Closed-form bounds for a C₂₄H₁₆ non-Kekulé diradical with five hexagons in the Hubbard model

The molecule is C₂₄H₁₆, with the SMILES [CH2]c1cccc(C2=C[CH]c3cccc4c3c2cc2ccccc24)c1. Its 24 carbons, numbered in that order, have one π orbital each, and the 28 bonds are 1–2–…–23, 2–24, 6–24, 7–16, 10–15, 14–23 and 18–23. The Hamiltonian is H = −t Σ hᵢⱼ + U Σ nᵢ↑nᵢ↓, where hᵢⱼ = Σσ (c†ᵢσ cⱼσ + h.c.) hops along a bond. Here t = 1 and U = 12, so energies are in units of t.

We bracket E₀, the lowest energy of this finite lattice model with 24 π electrons, from the bond graph and its spectrum. Working figures are rounded, while bounds come from interval arithmetic.

Bounds are rounded outwards (lower ones down, upper ones up), and working figures to the nearest. Gaps and percentages come from the printed bounds, and a percentage after “at least” is rounded down.

The graph is bipartite, with the 13 atoms 1, 3, 5, 7, 9, 11, 13, 15, 17, 19, 21, 23 and 24 on one sublattice and 11 on the other, so by Lieb's theorem the ground state has spin 1. Its adjacency matrix A has two zero eigenvalues, and the others are ±x, where y = x² solves y¹¹ − 28y¹⁰ + 337y⁹ − … − 1147 = 0. So x = 2.5577, 2.2347, 2.0533, 1.8013, 1.4987, 1.3644, 1.2075, 1.1349, 1, 0.7978 and 0.7167. Dropping the repulsion gives E₀ ≥ −2Σx ≥ −32.734.

At half filling the repulsion equals 6Σ(nᵢ − 1)². Give each atom all of its repulsion and half of each hop. Its d neighbours act as one orbital with hopping √d/2, so that star's lowest energy is 3 − √(9 + d). With one of degree 1, 14 of degree 2 and nine of degree 3, E₀ ≥ −0.1623 − 14×0.3167 − 9×0.4642 = −8.7739.

Langer and Mattis's bound splits H − 72 by spin, into two copies of Tσ + 3Σsᵢ(nᵢσ − ½), where Tσ is one spin's hopping and sᵢ = 2nᵢ,−σ − 1 = ±1 is conserved. With s the diagonal matrix of those signs, each is at least −½tr√(A² + 9 − 3(As + sA)). Changing sign on one sublattice reverses only the last term, so by concavity it can be dropped:
E₀ ≥ 72 − tr√(A² + 9) ≈ 72 − 2(3.9423 + 3.7408 + 3.6354 + 3.4992 + 3.3535 + 3.2957 + 3.2339 + 3.2075 + 3.1623 + 3.1043 + 3.0844) − 2×3 = −8.5186, and the certified bound is E₀ ≥ −8.519.

Counting closed walks avoids the eigenvalues. From tr A² = 56, Jensen's inequality gives E₀ ≥ 72 − 24√(7/3 + 9) ≥ −8.797. The graph has 28 bonds, 41 two-bond paths, 60 three-bond paths, nine three-armed stars and five 6-cycles, so tr A⁴ = 2×28 + 4×41 = 220 and tr A⁶ = 2×28 + 12×41 + 6×60 + 12×9 + 12×5 = 1076. The Gauss rule with these moments of y = x² has nodes at the roots of 134y² − 844y + 741, 1.0545 and 5.2440, with weights 16.6741 and 7.3259. It can only overestimate √(y + 9), whose fourth derivative is negative, so E₀ ≥ −8.521, which recovers 99% of the 0.278 that Jensen lost.

For upper bounds, let the two spins fill the negative levels of −A with opposite staggered potentials ±Δ. At Δ = 5.8, with ω = √(x² + Δ²), each eigenvalue ±x contributes −x²/ω to the hopping energy and Δ/ω to the total staggered moment.

x | eigenvalues | ω | x²/ω | Δ/ω
2.5577 | 2 | 6.3389 | 1.0320 | 0.9150
2.2347 | 2 | 6.2156 | 0.8034 | 0.9331
2.0533 | 2 | 6.1527 | 0.6852 | 0.9427
1.8013 | 2 | 6.0733 | 0.5343 | 0.9550
1.4987 | 2 | 5.9905 | 0.3749 | 0.9682
1.3644 | 2 | 5.9583 | 0.3124 | 0.9734
1.2075 | 2 | 5.9244 | 0.2461 | 0.9790
1.1349 | 2 | 5.9100 | 0.2179 | 0.9814
1.0000 | 2 | 5.8856 | 0.1699 | 0.9855
0.7978 | 2 | 5.8546 | 0.1087 | 0.9907
0.7167 | 2 | 5.8441 | 0.0879 | 0.9925
0.0000 | 2 | 5.8000 | 0.0000 | 1.0000

The hopping energy is −9.1454, and the moment per atom is m = 0.96804. Each atom's double occupancy is (1 − mᵢ²)/4, and uneven moments only lower the total, so this spin-density wave's repulsion is at most 72(1 − m²) ≈ 4.5287, and E₀ ≤ −4.616. A self-consistent unrestricted determinant reaches −4.619, with |n↑ − n↓| = 0.99 (1), 0.97 (3, 4, 5, 8, 9, 11, 12, 13, 17, 19, 20, 21, 22, 24) and 0.96 (2, 6, 7, 10, 14, 15, 16, 18, 23) on the atoms in brackets.

A product of singlets puts the six-electron ground state on the hexagons {2, 3, 4, 5, 6, 24}, {7, 8, 9, 10, 15, 16} and {18, 19, 20, 21, 22, 23} (at most −1.3998 each) and the two-electron one on 11–12 and 13–14 (6 − √40 = −0.3246 each), and leaves one electron on each of atoms 1 and 17. The other eight bonds average to zero, so E₀ ≤ −4.848.

With the product of singlets, −8.519 ≤ E₀ ≤ −4.848, a gap of 76% of that state's binding energy from separate atoms. A matrix-product state of bond dimension 200 reaches −5.974, so at least 30% of that gap is on the upper side. Redoing the closed-form constructions at other U gives:

U | E₀ ≥ | ≤ spin-density wave | ≤ product of singlets | gap to the best of these
0.5 | −30.119 | −29.754 | −25.356 | 1.2%
1 | −27.767 | −26.797 | −22.926 | 3.6%
2 | −23.785 | −21.016 | −18.700 | 13%
4 | −18.073 | −12.825 | −12.662 | 41%
8 | −11.748 | −6.833 | −7.088 | 66%
16 | −6.625 | −3.478 | −3.673 | 80%